A ring of 25 squares around 1/10 of a flux quantum

· · · · · A ·
· · · · · B C
D E F G H I ·
J K L ○ M N ·
O P ○ ○ Q R ·
S T U V W X ·
Y · · · · · ·

A flux f = 1/10 threads the hole ○, and the lettered unit squares are field-free, with Neumann walls. Bound the lowest eigenvalue λ₁ of the continuum magnetic Laplacian.

Bounds, including those on the difference between two levels, are rounded outwards (lower ones down, upper ones up). Gaps and that difference come from the printed bounds.

For an upper bound, let ψ have constant modulus, and let its phase change only across the strips from the hole to the outside: G, U and V of length 1; FL, MN, OP and QR of length 2; JKL of length 3. They cross at right angles in L, and add like resistors, to Σ1/length = 16/3, so λ₁ ≤ (π/5)²/(25×16/3) ≤ 0.00297.

From below, split ψ into its means on the squares and a remainder, which costs at least π². That gives 1/λ₁ ≤ 1/a + 1/π², where a is the lowest level of the squares' graph Laplacian, with the phase π/5 on TU. Less 0.00175, that matrix has these Gaussian pivots:

square | neighbours | diagonal | pivot
A | B | 0.99825 | 0.998
B | A C I | 2.99825 | 1.996
C | B | 0.99825 | 0.497
D | E J | 1.99825 | 1.998
E | D F K | 2.99825 | 2.498
F | E G L | 2.99825 | 2.598
G | F H | 1.99825 | 1.613
H | G I M | 2.99825 | 2.378
I | B H N | 2.99825 | 1.573
J | D K O | 2.99825 | 2.377
K | E J L P | 3.99825 | 2.869
L | F K | 1.99825 | 0.937
M | H N Q | 2.99825 | 2.438
N | I M R | 2.99825 | 1.682
O | J P S | 2.99825 | 2.399
P | K O T | 2.99825 | 1.714
Q | M R W | 2.99825 | 2.417
R | N Q X | 2.99825 | 1.680
S | O T Y | 2.99825 | 2.402
T | P S U | 2.99825 | 1.680
U | T V | 1.99825 | 1.403
V | U W | 1.99825 | 1.285
W | Q V X | 2.99825 | 1.584
X | R W | 1.99825 | 0.249
Y | S | 0.99825 | 1.3×10⁻⁵

All 25 are positive, so a > 0.00175 and λ₁ ≥ 0.00174. On Crouzeix–Raviart triangles of diameter h:

h | edges | Liu's bound | linear Ritz | gap/Ritz | time
1 | 168 | 0.00187 | 0.00224 | 17% | 20 ms
1/2 | 636 | 0.00196 | 0.00211 | 7.1% | 40 ms
1/4 | 2472 | 0.002003 | 0.002061 | 2.8% | 70 ms
1/8 | 9744 | 0.002020 | 0.002043 | 1.1% | 0.3 s

Given Liu's bound on a higher level, Lehmann–Goerisch with quartic elements encloses two.

f | graph bound | given | λ₁ | λ₂ | strips' bound
1/12 | 0.00120 | λ₃ ≥ 0.267 | 0.001412 to 0.001413 | 0.1110 to 0.1111 | π²/4800 ≤ 0.00206
1/10 | 0.00174 | λ₃ ≥ 0.267 | 0.002031 to 0.002032 | 0.1098 to 0.1099 | 3π²/10000 ≤ 0.00297
1/6 | 0.00482 | λ₃ ≥ 0.266 | 0.005607 to 0.005608 | 0.1032 to 0.1033 | π²/1200 ≤ 0.00823
1/4 | 0.0106 | λ₃ ≥ 0.264 | 0.01245 to 0.01246 | 0.09161 to 0.09162 | 3π²/1600 ≤ 0.0186
1/3 | 0.0186 | λ₃ ≥ 0.263 | 0.02167 to 0.02168 | 0.07786 to 0.07788 | π²/300 ≤ 0.0329
5/12 | 0.0281 | λ₃ ≥ 0.262 | 0.03262 to 0.03263 | 0.06372 to 0.06373 | π²/192 ≤ 0.0515
1/2 | 0.0354 | λ₃ ≥ 0.261 | 0.04085 to 0.04086 | 0.05435 to 0.05436 | 3π²/400 ≤ 0.0741

At f = 1/2 they avoid crossing by 0.0134 to 0.0136, and the lower quartic state has these probabilities, in percent and uncertified:

  ·   ·   ·   ·   · 8.5   ·
  ·   ·   ·   ·   · 7.8 8.2
4.0 4.2 4.7 5.3 5.8 6.4   ·
3.5 3.6 4.2   ○ 4.9 5.1   ·
2.7 2.4   ○   ○ 3.4 3.9   ·
2.1 1.3 0.2 0.5 2.1 3.1   ·
2.1   ·   ·   ·   ·   ·   ·